Bound states of a waveguide junction with four leads

· · ↑ · ↑ ·
· · A B C →
· D E F G ·
· · H I J K
← L M N O ·
· P · Q · ·

A to Q are unit squares. Each arrow continues its row or column to infinity. With hard walls, bound the eigenvalues λₙ of −∇² below the continuum.

Bounds are rounded outwards (lower ones down, upper ones up). Gaps and binding energies come from the printed numbers.

The leads are 1 wide, so the continuum's edge is π² = 9.869604. Hersch's method gives each shared border its own number p, and adds p∫ψ² over that border to the energy on one side and −p∫ψ² on the other, which changes nothing in total. Each piece then separates into intervals with these Robin coefficients at their ends (∞ at walls), and λ₁ is at least the lowest piece's level. The table gives each interval's two coefficients and its ground state, with rounded constants and coordinates measured within the piece, and adds up the exact levels, each rounded down.

piece | x ends: ground state | y ends: ground state | level ≥
A | (∞, −0.27): sin(1.38x) | (−0.92, 2.9): sinh(0.647(1−y) + 0.23) | 1.89 − 0.42 = 1.47
B | (0.27, 0.32): cos(0.749x − 0.35) | (−0.68, ∞): sin(0.949(1−y)) | 0.56 + 0.90 = 1.46
C | (−0.32, 2.9): sin(0.929(1−x) + 0.31) | (−0.46, 2.9): sin(0.774(1−y) + 0.26) | 0.86 + 0.59 = 1.45
D | (∞, −2.91): sinh(2.89x) | (∞, ∞): sin(πy) | −8.37 + 9.86 = 1.49
E | (2.91, −0.51): sin(0.708x + 0.24) | (0.22, 0.92): cos(0.977y − 0.22) | 0.50 + 0.95 = 1.45
F | (0.51, 0.5): cos(0.965x − 0.49) | (−0.02, 0.68): cos(0.725y + 0.028) | 0.93 + 0.52 = 1.45
G | (−0.5, ∞): sin(1.17(1−x)) | (−0.24, 0.46): cos(0.319y + 0.64) | 1.35 + 0.10 = 1.45
H | (∞, −0.49): sin(1.18x) | (0.39, −0.22): cos(0.282y − 0.94) | 1.38 + 0.07 = 1.45
I | (0.49, 0.49): cos(0.951x − 0.48) | (0.65, 0.02): cos(0.745y − 0.72) | 0.90 + 0.55 = 1.45
J | (−0.49, 2.91): sin(0.736(1−x) + 0.25) | (0.83, 0.24): cos(0.959y − 0.71) | 0.54 + 0.91 = 1.45
K | (−2.91, ∞): sinh(2.89(1−x)) | (∞, ∞): sin(πy) | −8.37 + 9.86 = 1.49
L | (2.9, −2.13): sinh(2.12x + 0.93) | (2.91, ∞): sin(2.44(1−y)) | −4.50 + 5.96 = 1.46
M | (2.13, −0.75): sinh(0.387x + 0.18) | (∞, −0.39): sin(1.27y) | −0.15 + 1.62 = 1.47
N | (0.75, 0.65): cos(1.12x − 0.59) | (2.91, −0.65): sin(0.457y + 0.16) | 1.24 + 0.20 = 1.44
O | (−0.65, ∞): sin(0.990(1−x)) | (∞, −0.83): sin(0.702y) | 0.97 + 0.49 = 1.46
P | (∞, ∞): sin(πx) | (∞, −2.91): sinh(2.89y) | 9.86 − 8.37 = 1.49
Q | (∞, ∞): sin(πx) | (∞, −2.91): sinh(2.89y) | 9.86 − 8.37 = 1.49

The leads at A, C and L, with p = −2.9, have π² − 2.9² ≥ 1.45. So λ₁ ≥ 1.44.

Cutting off a lead 1.5 widths down with a Robin wall of coefficient κ leaves a tail that costs at least its threshold minus κ². So λₙ is at least the smaller of that and the cut region's n-th level, which finite elements bound by Lehmann–Goerisch. The same functions, with tails that decay at the rate κ, give upper bounds. Binding is the edge minus the upper bound.

n | κ | lower | upper | binding/edge | gap/binding
1 | 2.885 | 1.54152 | 1.54154 | 84.4% | 0.00024%
2 | 2.581 | 3.20162 | 3.20165 | 67.6% | 0.00045%
3 | 2.343 | 4.37495 | 4.37501 | 55.7% | 0.0011%
4 | 2.061 | 5.61827 | 5.61850 | 43.1% | 0.0054%
5 | 1.921 | 6.17816 | 6.17823 | 37.4% | 0.0019%
6 | 1.472 | 7.70122 | 7.70145 | 22.0% | 0.011%
7 | 1.323 | 8.11835 | 8.11869 | 17.7% | 0.019%
8 | 0.9213 | 9.02034 | 9.02055 | 8.60% | 0.025%
9 | 0.715 | 9.35779 | 9.35813 | 5.18% | 0.066%

Neumann cuts at the arrows' tails leave level 10 at or above 10.06, so exactly nine levels lie below the edge. The maps give the trial probabilities in percent (uncertified), with the sign of ψ, or ± where both signs matter.

n = 1, with under 1% in the leads:
 ·  2  5  2  ·
<1  9 23  8  ·
 ·  8 23  9 <1
<1  2  7  2  ·
<1  · <1  ·  ·

n = 2, with 1% in the leads:
  ·  −6 −14  −7   ·
 <1  −6 −13  −4   ·
  ·  +4 +12  +5  <1
 <1  +5 +17  +5   ·
 <1   ·  +1   ·   ·

n = 3, with 1% in the leads:
  ·  +4  ±2  −8   ·
 +1 +19  ±6 −15   ·
  · +13  ±6 −16  −1
 <1  +4  ±1  −3   ·
 <1   ·  <1   ·   ·

n = 4, with 4% in the leads:
  ·  <1  +8 +24   ·
 <1  −4  ±5  ±4   ·
  ·  ±4  ±6 −10  −1
 +2 +14 +12  ±1   ·
 <1   ·  +1   ·   ·

n = 5, with 2% in the leads:
  · +19 +10  −1   ·
 <1  ±6  ±7  −4   ·
  ·  −9  ±9  ±6  <1
 <1  −1 +13 +12   ·
 <1   ·  +1   ·   ·

n = 6, with 10% in the leads:
  ·  +2  ±2 −11   ·
 <1  −3  ±2  +3   ·
  ·  ±3  ±2  +2  <1
+35 +15  ±2  −1   ·
 +7   ·  <1   ·   ·

n = 7, with 11% in the leads:
  ·  ±1  −3 +15   ·
 +3 +14 −10  ±1   ·
  ·  +4  −2 +11  +2
+11  ±2  −5  +2   ·
 +2   ·  −1   ·   ·

n = 8, with 12% in the leads:
  · +15  +3  <1   ·
 <1  −4  −8  ±2   ·
  ·  +7  ±2  +8  +2
−11  +6 −10  −5   ·
 −3   ·  −2   ·   ·

n = 9, with 10% in the leads:
  ·  +4  +4  ±3   ·
 −4 −11  ±2 −13   ·
  ·  ±2 +19  ±5  −1
 +5  −6  ±7  <1   ·
 +1   ·  −3   ·   ·